A correlation in the hard-core lattice gas on a three-dimensional net with coordination 4 and 6

The infinite net has sites A, B and C in each cell (x,y,z). The bonds are A–A(0,1,0), A–B, A–C(−1,0,0), B–B(0,1,0), B–B(0,0,1), B–C, C–C(0,1,0) and their translates, where a bare letter means cell 0. Each site holds n = 0 or 1 particles. The Boltzmann weight has a factor (1 − nᵢnⱼ) for each bond and (1/2)^nᵢ for each site. Bound ⟨nᵢnⱼ⟩ on sites A and B(0,−1,0), averaged over the lattice's symmetries, in any periodic Gibbs state.

Bounds are rounded outwards (lower ones down, upper ones up), and the gaps between them come from the printed numbers.

Averaging over lattice symmetries keeps a state Gibbs. In a Gibbs state any finite set of free sites has Boltzmann probabilities given its boundary (the Dobrushin–Lanford–Ruelle equations), but the boundary's distribution is unknown. So any quantity's average lies between its least and greatest conditional mean, and terms that average to zero by symmetry may be added to it first. The tables give these conditional means, with one boundary state for each distinct row of means, and in each ⟨X⟩ is the wanted average. Boundary states that break an exclusion, or leave the free sites no allowed state, cannot occur and are left out.

Let site 0 = A be free, with the boundary 1 = A(0,1,0), 2 = A(0,−1,0), 3 = B, 4 = C(−1,0,0). Take X = (n₁n₃ + n₂n₃)/2, Y = n₀ and V = (n₁ + n₂)/2. By symmetry ⟨Y⟩ = ⟨V⟩.
boundary | odds 0:1 | X | Y | V | X + (3/4)(Y − V)
0000 | 2:1 | 0 | 1/3 | 0 | 1/4
0001 | 1:0 | 0 | 0 | 0 | 0
0100 | 1:0 | 0 | 0 | 1/2 | −0.375
0110 | 1:0 | 1/2 | 0 | 1/2 | 0.125
1100 | 1:0 | 0 | 0 | 1 | −0.750
1110 | 1:0 | 1 | 0 | 1 | 1/4
X is least at 0000, 0001 and two other rows, so ⟨X⟩ ≥ 0. X + (3/4)(Y − V) is greatest at 0000 and 1110, so ⟨X⟩ ≤ 1/4.

Let sites 0 = A and 1 = B be free, with the boundary 2 = A(0,1,0), 3 = A(0,−1,0), 4 = C(−1,0,0), 5 = B(0,1,0), 6 = B(0,−1,0), 7 = B(0,0,1), 8 = B(0,0,−1), 9 = C. Take X = (n₀n₅ + n₀n₆)/2, Y = n₁ and V = (n₅ + n₆)/2. By symmetry ⟨Y⟩ = ⟨V⟩.
boundary | odds 00:01:10 | X | Y | V | X + (1/4)(Y − V)
00000000 | 2:1:1 | 0 | 1/4 | 0 | 0.063
00000001 | 2:0:1 | 0 | 0 | 0 | 0
00001000 | 2:0:1 | 1/6 | 0 | 1/2 | 0.042
00011000 | 2:0:1 | 1/3 | 0 | 1 | 1/12
00100000 | 2:1:0 | 0 | 1/3 | 0 | 1/12
00101000 | 1:0:0 | 0 | 0 | 1/2 | −0.125
00111000 | 1:0:0 | 0 | 0 | 1 | −0.250
X is least at 00000000, 00000001 and three other rows, so ⟨X⟩ ≥ 0. X + (1/4)(Y − V) is greatest at 00011000 and 00100000, so ⟨X⟩ ≤ 1/12.

Using every such identity gives a linear program for the boundary states' probabilities. Each row below adds one set of free sites, which replaces any that it contains. Gaps are relative to |⟨nᵢnⱼ⟩|, which is 0.0395 at the last row's midpoint.
region added | unknowns | ⟨nᵢnⱼ⟩ ≥ | ⟨nᵢnⱼ⟩ ≤ | gap | time
each single site | 39 | 0.000 | 0.250 | 633% | 0.02 s
C(−1,0,0), A | 41 | 0.000 | 0.215 | 544% | 0.02 s
A, A(0,1,0) | 60 | 0.000 | 0.076 | 192% | 0.03 s
A, B | 105 | 0.000 | 0.062 | 157% | 0.04 s
C(−1,0,0), A, A(0,1,0) | 144 | 0.000 | 0.062 | 157% | 0.06 s
A, A(0,1,0), A(0,2,0) | 203 | 0.023 | 0.062 | 99% | 0.1 s
C(−1,0,0), A, C(−1,1,0), A(0,1,0) | 155 | 0.023 | 0.062 | 99% | 0.07 s
C(−1,0,0), A, C(−1,1,0), A(0,1,0), A(0,2,0) | 252 | 0.023 | 0.059 | 91% | 0.1 s
C(−1,0,0), A, C(−1,1,0), A(0,1,0), C(−1,2,0), A(0,2,0) | 140 | 0.023 | 0.059 | 91% | 0.05 s
C(−1,0,0), A, C(−1,1,0), A(0,1,0), C(−1,2,0), A(0,2,0), A(0,3,0) | 552 | 0.025 | 0.054 | 73% | 1 s

In row 10, the range is [0.000, 0.334] from one region and its own symmetries alone, [0.018, 0.077] with identities between single sites and [0.024, 0.061] with those between pairs. With the weight (1/2)^(nᵢ) changed to w^(nᵢ), row 10 gives [0.010, 0.017] at w = 1/5, [0.018, 0.033] at w = 1/3, [0.030, 0.074] at w = 2/3 and [0.033, 0.090] at w = 4/5.